Ground-state bootstrap of a Kerr oscillator with one- and two-photon driving

A bosonic mode a has, with no cut-off on the number of quanta,
  H = 0.25a†³a³ + 0.5a†²a² − 6a†a − 3(a† + a) + (a†² + a²) − 0.25(a†³a + a†a³).
Bound its lowest eigenvalue E₀ on both sides.

Bounds, including derived ones, are rounded outwards (lower ones down, upper ones up). Widths and growth factors come from the printed numbers.

Means are taken in a ground state, averaged over complex conjugation, so they are real. The equation of motion is
  [a, H] = 0.75a†²a³ − 0.75a†²a + a†a² − 0.25a³ + 2a† − 6a − 3
For y(m, n) = ⟨a†ᵐaⁿ⟩, stationarity is the recursion
  0.75(m − n) y(m + 2, n + 2) − 0.25(m − 3n) y(m + 2, n) + 0.25(m − n)(3m + 3n + 1) y(m + 1, n + 1) − 0.25(3m − n) y(m, n + 2) + 0.25n(3n − 11) y(m + 1, n − 1) + 0.25(m − n)(m² + mn + n² − m − n − 24) y(m, n) − 0.25m(3m − 11) y(m − 1, n + 1) + 3n y(m, n − 1) − 3m y(m − 1, n) + 0.25n(n − 6)(n − 1) y(m, n − 2) − 0.25m(m − 6)(m − 1) y(m − 2, n) = 0
Some of its first cases, as ⟨[O, H]⟩ = 0, are
  O = a: 0.75⟨a†²a³⟩ − 0.25⟨a³⟩ + 0.25⟨a†a²⟩ − 4⟨a⟩ − 3 = 0
  O = a²: 1.5⟨a†²a⁴⟩ − 0.5⟨a⁴⟩ + 3.5⟨a†a³⟩ − 1.5⟨a†²a²⟩ − 11⟨a²⟩ + 2.5⟨a†a⟩ − 6⟨a⟩ + 2 = 0
  O = a†a²: 0.75⟨a†³a⁴⟩ + 0.25⟨a†a⁴⟩ + 1.25⟨a†²a³⟩ − 2⟨a³⟩ − 2.5⟨a†a²⟩ + 3⟨a²⟩ − 6⟨a†a⟩ + 2⟨a⟩ = 0
  O = a³: 2.25⟨a†²a⁵⟩ − 0.75⟨a⁵⟩ + 7.5⟨a†a⁴⟩ − 2.25⟨a†²a³⟩ − 13.5⟨a³⟩ + 1.5⟨a†a²⟩ − 9⟨a²⟩ + 4.5⟨a⟩ = 0
No operator lowers the ground energy, so ⟨O†[H, O]⟩ ≥ 0:
  O = a: −0.75⟨a†³a³⟩ + ⟨a†a³⟩ − ⟨a†²a²⟩ − 2⟨a²⟩ + 6⟨a†a⟩ + 3⟨a⟩ ≥ 0
  O = a†: 0.75⟨a†³a³⟩ − ⟨a†a³⟩ + 3.25⟨a†²a²⟩ + 0.5⟨a²⟩ − 4⟨a†a⟩ − 3⟨a⟩ − 6 ≥ 0
  O = a†a: ⟨a†a³⟩ − 4⟨a²⟩ + 3⟨a⟩ ≥ 0
  O = a²: −1.5⟨a†⁴a⁴⟩ + 2⟨a†²a⁴⟩ − 3.5⟨a†³a³⟩ − 2.5⟨a†a³⟩ + 11⟨a†²a²⟩ + 6⟨a†a²⟩ − 2⟨a²⟩ ≥ 0
  O = a†²: 1.5⟨a†⁴a⁴⟩ − 2⟨a†²a⁴⟩ + 15.5⟨a†³a³⟩ − 7.5⟨a†a³⟩ + 28⟨a†²a²⟩ − 6⟨a†a²⟩ − 2⟨a²⟩ − 23⟨a†a⟩ − 12⟨a⟩ − 22 ≥ 0

For a short certificate, H equals −22.6 + v†Gv, where the positive pivots of G's Gaussian elimination show that it is a sum of squares:
  v = (a†a², a†a, a, a†, 1), G = [0.25, 0, −0.8185, −0.25, 0.4013; 0, 1.887, 0.0146, −0.4159, −5.903; −0.8185, 0.0146, 3.2203, 1.25, −2.532; −0.25, −0.4159, 1.25, 0.6987, −0.0521; 0.4013, −5.903, −2.532, −0.0521, 21.9013], pivots ≈ 0.25, 1.9, 0.54, 0.0073, 0.24
So E₀ ≥ −22.6.

By themselves, squares O†O with O above degree 3 add nothing, since their leading terms can't cancel. They count in the rows that impose both ⟨O†O⟩ ≥ 0 and ⟨O†[H, O]⟩ ≥ 0. The table has the least and greatest ⟨H⟩ that the constraints allow, for all O up to a degree, from exactly checked semidefinite duals. The width between them is relative to 4.81, the best upper bound's gain over the best coherent state, whose energy is about −15.753.

constraints | free moments | lower | upper | width | seconds
squares only | 15 | −20.5733 | none | — | 0.01
both, degree 3 | 17 | −20.5724 | −20.28 | 0.061 | 0.05
both, degree 4 | 22 | −20.56715 | −20.5620 | 0.0011 | 0.08
both, degree 5 | 27 | −20.56653538 | −20.56653537 | 2.1×10⁻⁹ | 0.2

A trial state with 70 oscillator states gives E₀ ≤ −20.56653537. With constraints left out at degree 4, each bound's distance from the opposite end of the best interval, [−20.56653538, −20.56653537], grows by the factor in brackets:

restriction | lower | upper
O above degree 3 only annihilates | −20.5690 (×4.0) | −20.31 (×57)
O above degree 3 has at most one creation operator | −20.5681 (×2.5) | −20.33 (×52)
⟨O†[H, O]⟩ ≥ 0 only to degree 3, stationarity kept | −20.5676 (×1.7) | −20.42 (×32)
⟨O†O⟩ only to degree 3 | −20.5683 (×2.9) | −20.521 (×10)

With ⟨H⟩ at most the trial state's energy, the constraints bound other means, beside uncertified values.

mean of | certified at degree 4 | an optimum with squares only
a†a | [3.4782, 3.4794] | 3.48
a†²a² | [9.1701, 9.1770] | 9.17
a† + a | [3.1280, 3.1298] | 3.12
a†² + a² | [3.1576, 3.1596] | 3.14

The best coherent state, rounded to a = 1.7, gives E₀ ≤ −15.725. On the Fock states |2⟩, |3⟩, |4⟩, |5⟩, |6⟩,
  H = [−11, −3√3, √3, 0, 0; −3√3, −13.5, −6, 0.5√5, 0; √3, −6, −12, −3√5, 0; 0, 0.5√5, −3√5, −5, −3√6; 0, 0, 0, −3√6, 9],
and the vector (0.38, 1, 0.91, 0.37, 0.09) gives E₀ ≤ −20.537. The ratio ⟨a†²a²⟩/⟨a†a⟩² is in [0.7574, 0.7586], so the number distribution is narrower than Poisson's.